Ground state of 7 particles with the Yukawa repulsion exp(−r)/r on a sphere under gravity

7 identical classical particles lie on the sphere ρ² + z² = 1, each with the energy U = 5(1 + z) (ρ is the distance from the z axis). Each of the 21 pairs adds v = exp(−r)/r, with r the straight-line distance. Enclose the lowest energy E₀ over all configurations.

Bounds, including the cost of any other n, are rounded outwards (lower ones down, upper ones up). Gaps come from the printed bounds.

The tangent in r² at r = 1.53 gives v ≥ 0.32055 − 0.07648r² (rounded outwards). All points lie in a ball of squared radius 1, so Σ_pairs r² ≤ 49, while U ≥ 0, and E₀ ≥ 2.9.

The best of 600 numerical descents (point group C6v), with its particles grouped by place on the meridian, and with distances and energies from the unrounded positions:
particles | ρ | z | azimuths φ (°) | nearest r | ΣU | Σv within
6 | 0.692 | −0.722 | 0 60 120 180 240 300 | 0.692 | 8.3440 | 6.3928
1 | 0 | −1 | – | 0.746 | 0 | 0
Pairs between rows add 3.8159. The total, verified and rounded up, gives E₀ ≤ 18.5527.

Let K(x, x′) = Σ_m K_m(s, s′) cos m(φ − φ′), s being the place on the meridian. If each K_m is a positive semidefinite form in a few functions of s, then Σ_ij K, with i = j included, is a sum of squares. Subtracting it and sharing the one-body terms among the pairs gives E₀ ≥ 21 min [v − 2K(x, x′) + W(x) + W(x′)] with W = [U − K(x, x)]/6. With functions adapted to the trial configuration above, a semidefinite program picks K at sampled positions, and the minimum is then bounded rigorously on small cells that cover all positions. Its dual, the relaxed optimum, is a pair distribution that no configuration need have. The table gives its (uncertified) particle count and mean z in zones cut midway between the rows above, omitting zones with under 0.01 and merging neighbours whose means nearly coincide. Gaps are relative to 7a|v′(a)| = 8.57, with a = 0.692 the median nearest distance.
functions for m = 0, 1, … | relaxed optimum | lower bound | gap | seconds
3 1 | 7 at −0.79 | 16.13 | 28% | 4.5
4 2 1 | 6.33 at −0.75, 0.67 at −0.99 | 17.642 | 11% | 4.5
6 3 3 2 | 5.77 at −0.72, 1.23 at −0.99 | 18.406 | 1.7% | 6.1
8 6 4 3 3 1 | 6 at −0.72, 1 at −1 | 18.5454 | 0.085% | 7.0

A harmonic costs nothing on a thin ring where its own sum vanishes. On the trial's largest row, the unrounded angles give Σ_ij cos m(φ − φ′) = 0 for m = 1 to 5. Most of the best kernel's gap of 0.0073 is lost in passing from sampled positions to whole cells.

The number n of particles with z > cos(7π/8) ≈ −0.924 is 6 in the trial and 6 in the best kernel's relaxed optimum. Once n is fixed, pairs with two, one or no particles there can have separate minima. For n = 6 a new kernel gives 15 × 0.8845472 + 6 × 0.879152 ≥ 18.5431. One more kernel is made for n = 0 to 5 together and one for n = 7 (16 s in all), and each n takes the best bound from any kernel, the earlier ones included:
n | E, at least
0 to 3 | 18.8929
4 | 18.7723
5 | 18.6434
6 | 18.5454
7 | 18.6733
Every ground state thus has n = 6, and any other n costs at least 0.09 more. In all, 18.5454 ≤ E₀ ≤ 18.5527, a gap of 0.085% against the tangent's 183%.